Diffusion coefficient of a generalized exclusion process with up to 3 particles a site

Each site of an infinite chain holds 0 to 3 particles. Strings of adjacent sites change at these rates:
10 ⇌ 01: 1 both ways
11 ⇌ 02: 1 both ways
12 ⇌ 03: 1 both ways
20 ⇌ 11: 1 both ways
21 ⇌ 12: 1 both ways
22 ⇌ 13: 1 both ways
30 ⇌ 21: 1 both ways
31 ⇌ 22: 1 both ways
32 ⇌ 23: 1 both ways
In equilibrium the sites are independent, and 0, 1, 2, 3 have probabilities 1/15, 2/15, 4/15, 8/15. Particles are conserved, so there is no gap: if nothing else is conserved, hydrodynamics predicts that a wave of small wave number k relaxes at the rate Dk². Bound the Green–Kubo coefficient D.

Bounds are rounded outwards (lower ones down, upper ones up). Percentages come from the printed bounds, and the one after “at least” is rounded down.

The density is 34/15, and the particle number's variance per site is χ = 194/225. By the Varadhan–Spohn formula, Dχ is the infimum of ΣPc(d + δG)². The sum is over the forward moves, of probability P, rate c and particle displacement d, and δG is the change in any weighted count G of local patterns. G = 0 gives Dχ ≤ (2/225) + (4/225) + (8/225) + (4/225) + (8/225) + (16/225) + (8/225) + (16/225) + (32/225) = 98/225, so D ≤ 49/97.

Upper bounds. Let N count a pattern, with * for any site. Scaling one count optimally removes b²/A, where b = ΣPc·d·δG and A = ΣPc·δG². For G = N(23) − N(32), the flux Pc, in units of 1/50625, splits by (d, δG) as (1, −1): 5568, (1, 0): 10754, (1, 1): 4928, (1, 2): 800. The distinct gains from a pattern of up to 2 sites that contains no 0, alone or less its mirror image:
G | b | A | D ≤
N(13) | 16/3375 | 0.2089 | 0.5051
N(23) | 32/3375 | 0.2004 | 0.5047
N(13) − N(31) | 32/3375 | 0.2383 | 0.5048
N(23) − N(32) | 64/3375 | 0.2705 | 0.5037
Together, N(23) − N(32) and N(13) − N(31) have A = [[13696,−10432], [−10432,12064]]/50625 and b = (64/3375, 32/3375). The weights −A⁻¹b = (−5/17, −5/17) remove b·A⁻¹b, and give D ≤ 0.4955.

Lower bounds. Take other reversible rates a, of either sign, on the same moves, such that forward minus backward rates in a window equal h(window less its last site) − h(window less its first). Then ΣPa·δG = 0 for every G, and Cauchy–Schwarz gives Dχ ≥ (ΣPad)²/Σ(Pa²/c).
With each rule padded to 2 sites, take a = 1 for 10→01, 1 for 11→02, 4 for 12→03, 1 for 20→11, 4 for 21→12, 3 for 22→13, 4 for 30→21, 3 for 31→22, 3 for 32→23. Then h = [1] + [2] + 4[3], where brackets test a pattern. So Dχ ≥ (298/225)²/(194/45), and D ≥ 0.4719.

Optimizing over all patterns, or all such rates, within a window:
sites | independent choices of a | D ≥ | D ≤ | seconds
2 | 3 | 0.4723 | 0.4955 | <0.01
3 | 3 | 0.4723 | 0.4950 | 0.08
4 | 24 | 0.4935 | 0.4949 | 1
5 | 78 | 0.4938 | – | 2

So 0.4938 ≤ D ≤ 0.4949, a width of 0.22% of the upper bound. The uncorrelated estimate G = 0 is too high by at least 2.0%. With the same rates at other densities (a on 4 sites, G on 3):
density | bound from G = 0 | D ≥ | D ≤
258/935 | 0.6657 | 0.6624 | 0.6629
66/65 | 0.4695 | 0.4543 | 0.4564
726/259 | 0.7266 | 0.7247 | 0.7250
18162/6175 | 0.8939 | 0.8937 | 0.8938